13 repelling beads joined by 12 springs

Classical beads a to m move in three dimensions. Each of the springs ab, bc, cd, ce, cg, ef, gh, hi, hk, hl, ij, lm has the energy r²/2, and each of the 78 pairs of beads adds 1/r, r being their distance. Springs can cross. Enclose the lowest energy E₀.

Bounds are rounded outwards (lower ones down, upper ones up), the best c down, and energies in other dimensions up. Unless stated otherwise, gaps come from the printed bounds.

For any w > 0, 1/r ≥ m(w) − wr²/2 with m = (3/2)w^(1/3), and equality at w = 1/r³. Giving each pair a weight w leaves Σ m(w) plus a quadratic form in the positions, with the matrix Ω = L − L(w), where L is the springs' graph Laplacian and L(w) that of the weights. So Ω ⪰ 0 proves E₀ ≥ Σ m(w).

Equal weights. The degrees are 1, 2, 4, 1, 2, 1, 2, 4, 2, 1, 1, 2, 1, and det(λ − L) = λ(λ² − 3λ + 1)²(λ⁴ − 8λ³ + 17λ² − 10λ + 1)(λ⁴ − 10λ³ + 31λ² − 36λ + 13). Its lowest nonzero root, 0.12504, must cover the eigenvalue 13w of L(w), so w = 0.009618 (rounded down) and E₀ ≥ 24.88.

Paths. There are 12, 17, 18, 15, 12, 4 pairs at graph distances D = 1, 2, 3, 4, 5, 6. Try w = c/D³. By Cauchy–Schwarz a pair's r² is at most D times the sum of r² along a shortest path, so it loads each spring there by c/D², shared equally among such paths. The loads, divided by c, are
cg gh: 1 + 4/4 + 8/9 + 13/16 + 12/25 + 4/36 = 4.2925
bc ce hi hl: 1 + 4/4 + 5/9 + 5/16 + 5/25 + 2/36 = 3.1236
cd hk: 1 + 3/4 + 3/9 + 3/16 + 2/25 = 2.3508
ab ef ij lm: 1 + 1/4 + 3/9 + 2/16 + 3/25 + 2/36 = 1.8839
Loads up to 1 keep Ω ⪰ 0, so c ≈ 0.2330. The unrounded c gives m ≈ 0.9230, 0.4615, 0.3077, 0.2307, 0.1846, 0.1538 and E₀ ≥ 30.75. Testing Ω directly allows c = 0.3174, for 34.08.

Free weights. E is convex in the Gram matrix of the beads, so its minimum in 12 dimensions is easy to find, and its unrounded distances give the best w, here rounded down.
pairs | D | r | w | m | r in 3D
ab ef ij lm | 1 | 1.204 | 0.572 | 1.24515 | 1.20
bc ce hi hl | 1 | 1.539 | 0.274 | 0.97426 | 1.54
cd hk | 1 | 1.262 | 0.497 | 1.18816 | 1.26
cg gh | 1 | 1.836 | 0.161 | 0.81602 | 1.84
ac cf hj hm | 2 | 2.742 | 0.0485 | 0.54702 | 2.74
bd de ik kl | 2 | 2.129 | 0.103 | 0.70313 | 2.12
be il | 2 | 2.363 | 0.0758 | 0.63482 | 2.36
bg eg gi gl | 2 | 2.986 | 0.0375 | 0.50207 | 2.99
ch | 2 | 3.673 | 0.0201 | 0.40784 | 3.68
dg gk | 2 | 2.488 | 0.0649 | 0.60280 | 2.49
ad df jk km | 3 | 3.163 | 0.0316 | 0.47423 | 3.15–3.16
ae bf im jl | 3 | 3.359 | 0.0263 | 0.44608 | 3.35
ag fg gj gm | 3 | 4.092 | 0.0145 | 0.36577 | 4.10
bh ci cl eh | 3 | 4.715 | 0.00953 | 0.31802 | 4.72–4.73
ck dh | 3 | 4.181 | 0.0136 | 0.35804 | 4.19
af jm | 4 | 4.162 | 0.0138 | 0.35979 | 4.15
ah cj cm fh | 4 | 5.723 | 0.00533 | 0.26202 | 5.73–5.75
bi bl ei el | 4 | 5.713 | 0.00536 | 0.26251 | 5.54–5.89
bk di dl ek | 4 | 5.139 | 0.00736 | 0.29178 | 4.89–5.46
dk | 4 | 4.753 | 0.00931 | 0.31555 | 4.66
ai al bj bm ej em fi fl | 5 | 6.674 | 0.00336 | 0.22467 | 6.40–6.93
ak dj dm fk | 5 | 6.095 | 0.00441 | 0.24598 | 5.72–6.56
aj am fj fm | 6 | 7.589 | 0.00228 | 0.19743 | 7.17–7.97
Ω has the diagonal 0.272, 0.877, 2.634, 0.122, 0.877, 0.272, 1.34, 2.634, 0.877, 0.272, 0.122, 0.877, 0.272, and exact elimination finds only the positive pivots 0.272, 0.204, 0.558, 0.004, 0.576, 0.001, 0.231, 0.412, 0.418, 0.002, 0.003, 0.007. So E₀ ≥ 37.781. Weights of 14 digits (0.03 s) give 37.805, and with the best of 150 descents in 3D,
37.805 ≤ E₀ ≤ 37.818.

Relative to the upper bound, the gap is 34% with equal weights, 19% with paths, 9.9% with the best c and 0.034% with free weights. The relaxed optimum spans 5 dimensions (numerically), with Σx² = 93.5, 11.5, 11.5, 3.36, 1.97 along its principal axes. The trial has Σx² = 93.9, 14.3, 13.8. Of the gap, from unrounded values, 0.2% is the quadratic form Ω, and the tangents lose 99.8%, led by the rows of ak (40.9%), bk (31.0%) and ai (12.0%). The best energies found in 1D (56.672) and in 2D (38.219) obey the same bound.